A conformal image of the disc, of degree 13 and with twofold symmetry

The region is the image of |z| < 1 under f = z + z³/3 + 3z⁵/20 + 3z⁷/28 + z⁹/18 + z¹¹/44 + z¹³/52. Bound the lowest eigenvalue λ of the continuum −∇² with a hard wall.

Bounds are rounded outwards (lower ones down, upper ones up). Gaps and percentages come from the printed bounds.

Here f′ = 1 + z² + 3z⁴/4 + 3z⁶/4 + z⁸/2 + z¹⁰/4 + z¹²/4. As (1 − z²)f′ = 1 − z⁴/4 − z⁸/4 − z¹⁰/4 − z¹⁴/4 has a positive real part, f is close-to-convex and so one-to-one (Kaplan). Pulled back to the disc, with z = r exp(iθ), the problem is −∇²ψ = λ|f′|²ψ. The area is π(1 + 1/3 + 9/80 + 9/112 + 1/36 + 1/176 + 1/208) ≤ 1.56446π, so with j = 2.4048255…, Faber–Krahn gives λ ≥ j²/1.56446 ≥ 3.696. The trial state 1 − r² gives λ ≤ 1/(1/6 + 1/60 + 3/1120 + 1/896 + 1/3960 + 1/27456 + 1/43680) ≤ 5.336. The torsion function solves −∇²w₁ = |f′|² term by term:

source | term of w₁ | ∫source×w₁/π
1 | (1 − r²)/4 | 0.153931
r⁴ | (1 − r⁶)/36 | 0.027556
9r⁸/16 | 9(1 − r¹⁰)/1600 | 0.006437
9r¹²/16 | 9(1 − r¹⁴)/3136 | 0.003530
r¹⁶/4 | (1 − r¹⁸)/1296 | 0.000992
r²⁰/16 | (1 − r²²)/7744 | 0.000171
r²⁴/16 | (1 − r²⁶)/10816 | 0.000125
2r² × cos 2θ | (r² − r⁴)/6 × cos 2θ | 0.020639
3r⁶/2 × cos 2θ | (r² − r⁸)/40 × cos 2θ | 0.006519
9r¹⁰/8 × cos 2θ | 9(r² − r¹²)/1120 × cos 2θ | 0.002705
3r¹⁴/4 × cos 2θ | (r² − r¹⁶)/336 × cos 2θ | 0.001147
r¹⁸/4 × cos 2θ | (r² − r²⁰)/1584 × cos 2θ | 0.000265
r²²/8 × cos 2θ | (r² − r²⁴)/4576 × cos 2θ | 0.000097
3r⁴/2 × cos 4θ | 3(r⁴ − r⁶)/40 × cos 4θ | 0.003350
3r⁸/2 × cos 4θ | (r⁴ − r¹⁰)/56 × cos 4θ | 0.001862
3r¹²/4 × cos 4θ | (r⁴ − r¹⁴)/240 × cos 4θ | 0.000594
3r¹⁶/8 × cos 4θ | 3(r⁴ − r¹⁸)/2464 × cos 4θ | 0.000206
r²⁰/4 × cos 4θ | (r⁴ − r²²)/1872 × cos 4θ | 0.000101
3r⁶/2 × cos 6θ | 3(r⁶ − r⁸)/56 × cos 6θ | 0.001146
r¹⁰ × cos 6θ | (r⁶ − r¹²)/108 × cos 6θ | 0.000485
3r¹⁴/8 × cos 6θ | 3(r⁶ − r¹⁶)/1760 × cos 6θ | 0.000126
3r¹⁸/8 × cos 6θ | 3(r⁶ − r²⁰)/2912 × cos 6θ | 0.000092
r⁸ × cos 8θ | (r⁸ − r¹⁰)/36 × cos 8θ | 0.000236
r¹²/2 × cos 8θ | (r⁸ − r¹⁴)/264 × cos 8θ | 0.000081
3r¹⁶/8 × cos 8θ | 3(r⁸ − r¹⁸)/2080 × cos 8θ | 0.000045
r¹⁰/2 × cos 10θ | (r¹⁰ − r¹²)/88 × cos 10θ | 0.000037
r¹⁴/2 × cos 10θ | (r¹⁰ − r¹⁶)/312 × cos 10θ | 0.000027
r¹²/2 × cos 12θ | (r¹² − r¹⁴)/104 × cos 12θ | 0.000013

The last column adds up to m₁ ≤ 0.23252. The disc with the same torsional rigidity πm₁ has a lower level (Kohler-Jobin), so λ ≥ j²/√(8m₁) ≥ 4.2402. Iterate −∇²wₙ₊₁ = |f′|²wₙ exactly, with mₙ = ∫|f′|²wₙ/π and m₀ = area/π. Then wₙ has the energy m₂ₙ₋₁/m₂ₙ, an upper bound, and the variance m₂ₙ₋₂/m₂ₙ − (m₂ₙ₋₁/m₂ₙ)². From below, Payne–Rayner's (∫ψ)² ≥ (4π/λ)∫ψ² gives λ²ⁿ⁺¹ ≥ 4/m₂ₙ, and Temple can use λ₂ ≥ 7.39, twice Faber–Krahn's bound (Krahn–Szegő).

n | m₂ₙ₋₁ | m₂ₙ | variance | Payne–Rayner | Temple | upper | Temple's gap/upper | time so far
1 | 0.2325171 | 0.04558216 | 8.30 | 4.4438 | 1.474 | 5.102 | 71% | 10 ms
2 | 0.009246591 | 0.001890992 | 0.195 | 4.6245 | 4.811 | 4.8899 | 1.6% | 70 ms
3 | 0.0003877100 | 7.956469×10⁻⁵ | 0.0217 | 4.6948 | 4.8642 | 4.8729 | 0.18% | 0.2 s

The best mixtures of the first two, three and four iterates put λ in [4.830, 4.878], [4.8689, 4.8703] and [4.870179, 4.870185]. Against the last upper bound, Faber–Krahn is 24% too low, and Kohler-Jobin 13%.